Ground-state phase diagram of the hard-core lattice gas on the triangular lattice

The infinite triangular lattice consists of the integer points (x, y), with metric R² = x² + xy + y². Each site has an occupation n = 0 or 1, and H = Σ V nᵢnⱼ − Σ μ nᵢ, counting each pair once, with couplings labelled by symmetry class. No two particles may form a pair of class 1, 2, 3, 4 or 5.

class | R² | example | pairs per site
1 | 1 | (0,0) to (1,0) | 3
2 | 3 | (0,0) to (1,1) | 3
3 | 4 | (0,0) to (2,0) | 3
4 | 7 | (0,0) to (2,1) | 6
5 | 9 | (0,0) to (3,0) | 3
6 | 12 | (0,0) to (2,2) | 3
7 | 13 | (0,0) to (3,1) | 6
9 | 19 | (0,0) to (3,2) | 6

Bound the ground-state energy per site, E₀, for all real V₆, V₇, V₉ and μ.

With spatial averages θ = ⟨n⟩ and P = ⟨nᵢnⱼ⟩, the energy per site is E = −μθ + 3V₆P₆ + 6V₇P₇ + 6V₉P₉. An inequality that holds in every state of a small cluster can be averaged over all the cluster's symmetry images. That makes it a linear constraint on these moments in any configuration, periodic or not. Below, a, b, c, … are the values on a cluster's sites, in order, and brackets give the classes of their pairs.

On the 6-site cluster a (1,0), b (2,0), c (0,1), d (1,1), e (0,2), f (3,3) [ab, ac, ad, ae, bc, bd, be, cd, ce, de excluded; df in class 6; bf, ef in 7; af, cf in 9], L₁ = ⟨f(1−a)(1−b)(1−c)(1−d)(1−e)⟩ = θ − P₆ − 2P₇ − 2P₉ ≥ 0.
On the 20-site cluster a (2,−2), b (3,−2), c (0,−1), d (1,−1), e (2,−1), f (3,−1), g (−1,0), k (0,0), l (1,0), m (2,0), o (3,0), p (−1,1), r (0,1), s (1,1), t (2,1), u (−1,2), v (0,2), w (1,2), β (2,2), γ (0,3), add these lines, whose means follow the arrows:
  −(a + c + d + e + f + k + l + m + o + p + r + s + t + u + v + w) → −16θ
  av + ct + fp + ou → 4P₆
  au + aw + co + cw + fu + op → 6P₇
  −(bγ + gβ) → −2P₉
Over 59 allowed states the least sum is −1, so L₂ = 1 − 16θ + 4P₆ + 6P₇ − 2P₉ ≥ 0.
On a (2,−2), b (0,−1), c (1,−1), d (2,−1), e (3,−1), f (−1,0), g (0,0), k (1,0), l (2,0), m (3,0), o (−1,1), p (0,1), r (1,1), s (2,1), t (−2,2), u (−1,2), v (0,2), w (1,2), β (2,2), γ (−1,3), ζ (0,3), add:
  2(a + t + β) − 3(b + c + d + e + f + g + k + l + m + o + p + r + s + u + v + w + γ + ζ) → −48θ
  3(bs + cγ + dζ + eo + fw + mu) − 2(av + gβ + lt) → 12P₆
  3(bm + bw + bγ + cζ + dγ + ef + eu + eζ + fs + fζ + mo + mγ) − 2(au + aw + cβ + dt + oβ + st) → 24P₇
  −2(aγ + aζ + bβ + et + fβ + mt) → −12P₉
  3(bζ + eγ + fm) − 3(at + aβ + tβ) → 0, in a further class 8, with R² = 16
Over 64 allowed states the least sum is −3, so L₃ = 1 − 16θ + 4P₆ + 8P₇ − 4P₉ ≥ 0.
On a (3,−2), b (1,−1), c (2,−1), d (3,−1), e (−1,0), f (0,0), g (1,0), k (2,0), l (3,0), m (−1,1), o (0,1), p (1,1), r (2,1), s (3,1), t (−1,2), u (0,2), v (1,2), w (2,2), β (−1,3), γ (0,3), ζ (1,3), add:
  3(a + e) − 2(b + c + d + f + g + k + l + m + o + p + r + s + t + u + v + w + β + γ + ζ) → −32θ
  2(bs + bβ + cγ + dm + dζ + fw + lt + mζ + sβ) − 3(av + ev) → 12P₆
  2(bw + bγ + cβ + cζ + dt + dγ + fs + fζ + lm + lβ + mw + st) − 3(au + aw + er + eγ) → 12P₇
  −3(aγ + aζ + ew + eζ) → −12P₉
  2(bζ + dβ + ms) − 3(at + el) → 0, in class 8
Over 73 allowed states the least sum is −2, so L₄ = 1 − 16θ + 6P₆ + 6P₇ − 6P₉ ≥ 0.

These, with the obvious P₆ ≥ 0, P₇ ≥ 0 and P₉ ≥ 0, enclose a polytope with 7 vertices. As E is linear, its least value at a vertex bounds E₀ from below.

vertex | k with Lₖ = 0 | θ | P₆ | P₇ | P₉ | E
I | 1 | 0 | 0 | 0 | 0 | 0
II | 1, 2, 3 | 1/12 | 1/12 | 0 | 0 | (3V₆ − μ)/12
III | 1, 2, 4 | 1/13 | 0 | 1/26 | 0 | (3V₇ − μ)/13
IV | 1, 2, 3, 4 | 1/14 | 1/42 | 1/84 | 1/84 | (V₆ + V₇ + V₉ − μ)/14
V | 1, 3, 4 | 1/16 | 1/48 | 0 | 1/48 | (V₆ + 2V₉ − μ)/16
VI | 2, 3, 4 | 1/16 | 0 | 0 | 0 | −μ/16
VII | 1, 4 | 1/19 | 0 | 0 | 1/38 | (3V₉ − μ)/19

Periodic structures realize these:
I: the empty lattice.
II: particles only at (0,0), with periods (2,2), (−2,4) (12-site 2√3×2√3 cell).
III: particles only where 3x − y ≡ 0 mod 13 (13-site √13×√13 cell).
IV: particles only where 3x − y ≡ 0 mod 14 (14-site cell).
V: particles only where 2x − 3y ≡ 0 mod 16 (16-site cell).
VI: particles only at (0,0), with periods (4,0), (0,4) (16-site 4×4 cell).
VII: particles only where 2x − 3y ≡ 0 mod 19 (19-site √19×√19 cell).

As all 7 are realized, the bound is always exact. A realized vertex is a ground state wherever no adjacent vertex (in brackets) is lower, for example:
V: 9V₆ ≥ 6V₉ + μ (II), V₆ + 8V₇ ≥ 6V₉ + μ (IV), V₆ + 2V₉ ≤ 0 (VI), 10V₉ + 3μ ≥ 19V₆ (VII).
VI: μ ≥ 0 (I), 12V₆ ≥ μ (II), 16V₇ ≥ μ (III), 8V₆ + 8V₇ + 8V₉ ≥ μ (IV), V₆ + 2V₉ ≥ 0 (V), 16V₉ + μ ≥ 0 (VII).
VII: μ ≥ 3V₉ (I), 19V₇ ≥ 13V₉ + 2μ (III), 19V₆ ≥ 10V₉ + 3μ (V), 16V₉ + μ ≤ 0 (VI).

The last table starts from the box in which each moment has its own range, and admits the Lₖ by cluster size. It counts the region's vertices and those that a structure realizes. The searches whose results were kept took 0.5 s, with candidate clusters and inequalities already listed.

inequalities | vertices | realized | relative volume
none | 16 | 1 | 4290000
up to 6 sites | 5 | 1 | 44700
up to 20 sites | 5 | 4 | 1.05
up to 21 sites | 7 | 7 | 1.00